Positive kernels for the spin-3/2 chain with Heisenberg couplings 1/r⁶

Each site n ∈ ℤ has a spin Sₙ of length 3/2 (ħ = 1), and

H = Σₙ Σᵣ J(r) Sₙ·Sₙ₊ᵣ,

with J(r) = 1/r⁶ for every r ≥ 1. Bound the ground-state energy per site, e, with no cut-off on the range.

Bounds are rounded outwards (lower ones down, upper ones up), and each term of a lower bound, such as the self-energy, is rounded down. Gaps and percentages come from the printed numbers.

For a block of ℓ adjacent spins with total spin T, let Q(ℓ) = T² ≥ 0. Summed over positions, it holds each pair at distance r < ℓ with weight 2(ℓ − r), and each Sₙ² with weight ℓ. Since J = 1, 1/64, 1/729, 1/4096, 1/15625, 1/46656, … is convex, the numbers a(ℓ) = [J(ℓ − 1) − 2J(ℓ) + J(ℓ + 1)]/2 are positive: a(4) ≈ 0.000474, a(5) ≈ 0.0000688, a(6) ≈ 0.0000148, a(7) ≈ 4.12×10⁻⁶, …. Per site, the sum of a(ℓ)Q(ℓ) over ℓ ≥ 4 is ½G(0) Sₙ² + Σᵣ G(r) Sₙ·Sₙ₊ᵣ, where G equals J for r ≥ 3 and continues inwards along a straight line, G(2) = 7463/2985984, G(1) = 1805/497664 and G(0) = 14197/2985984. G is called a positive kernel because this operator is nonnegative. Odd blocks have half-integer spin and Q ≥ 3/4, but the 0.00006 or so that this adds is left out here.

Taking that operator out of H leaves J − G = 495859/497664 at r = 1 and 39193/2985984 at r = 2, and the self-energy −(14197/5971968) Sₙ² = −70985/7962624. Apart from that constant, this is the sum of the translates of

K = (495859/995328) (S₁·S₂ + S₂·S₃) + (39193/2985984) S₁·S₃,

and so at least K's lowest level per site. The sectors of K begin at −2.252 for total spin ½ (2 multiplets), −2.9596 for 3/2 (4), −1.714 for 5/2 (3), 0.030 for 7/2 (2) and 2.271 for 9/2 (1). So e ≥ −2.9596 − 0.009 = −2.9686.

A matrix-product state of bond dimension 24, with blocks of over 49 spins bounded piecewise by Cauchy–Schwarz, gives e ≤ −2.800. It has ⟨Q(4)⟩ = 2.32, ⟨Q(5)⟩ = 3.62, ⟨Q(6)⟩ = 2.56, ⟨Q(7)⟩ = 3.59 and ⟨Q(12)⟩ = 2.92. Its Σ a(ℓ)[⟨Q(ℓ)⟩ − min Q(ℓ)] over 4 ≤ ℓ ≤ 49 is 0.0014, which is 0.8% of the gap from −2.800 down to −2.9686.

Using only blocks with ℓ ≥ 6 gives G(0), …, G(4) ≈ 0.000277, 0.000234, 0.000192, 0.000149, 0.000107, so J − G ≈ 0.9998, 0.0154, 0.0012, 0.0001. Sharing each remaining term unevenly among its copies on five spins gives

K = 0.15 S₁·S₂ + 0.35 S₂·S₃ + 0.3498 S₃·S₄ + 0.15 S₄·S₅ + 0.0154 S₂·S₄ + 0.0006 S₁·S₄ + 0.0006 S₂·S₅ + 0.0001 S₁·S₅.

The lowest sectors of K begin at −2.727 for total spin ½, −2.86993 for 3/2, −2.578 for 5/2 and −2.170 for 7/2. So e ≥ −2.8700 − 0.0006 (self-energy) − 0.0005 (rounding of the couplings) = −2.8711, leaving out the odd blocks' gain of about 4×10⁻⁶.

Below, couplings that fit in a cluster are bounded by minimizing over density matrices with equal left and right marginals. The longer ones are each set to their least value, −3.75 J(r), or absorbed in a kernel that equals J at those distances. It is the straight line, or an optimized one that may hold any squares of weighted sums of 25 adjacent spins and reweight the odd blocks. A gap is the distance to −2.800 as a fraction of |e| ≈ 2.800.

spins | ΣJ beyond the cluster | bond by bond | gap | straight line | gap | optimized | gap | its time
3 | 0.0017 | −2.972 | 6.1% | −2.9685 | 6.0% | −2.9683 | 6.0% | 0.09 s
4 | 0.00035 | −2.971 | 6.1% | −2.9685 | 6.0% | −2.9683 | 6.0% | 0.1 s
5 | 0.00010 | −2.870 | 2.5% | −2.870 | 2.5% | −2.870 | 2.5% | 0.3 s
6 | 0.000038 | −2.870 | 2.5% | −2.870 | 2.5% | −2.870 | 2.5% | 5 s

Altogether −2.870 ≤ e ≤ −2.800. The lower bound comes from the table's optimized entry for five spins, by a separate certificate that is not printed. On six spins the treatment of the far bonds hardly matters. The kernels there, and the uncertified means of Sₙ·Sₙ₊ᵣ, are:

r | J | straight-line G | optimized G | mean with the optimized G | in the trial state
0 | – | 0.000099 | 0.016064 | – | –
1 | 1.0 | 0.000086 | 0.013406 | −2.899 | −2.828
2 | 0.016 | 0.000073 | 0.010732 | 2.027 | 1.861
3 | 0.0014 | 0.000060 | 0.008052 | −2.006 | −1.581
4 | 0.00024 | 0.000047 | 0.005371 | 2.027 | 1.323
5 | 0.000064 | 0.000034 | 0.002692 | −2.899 | −1.178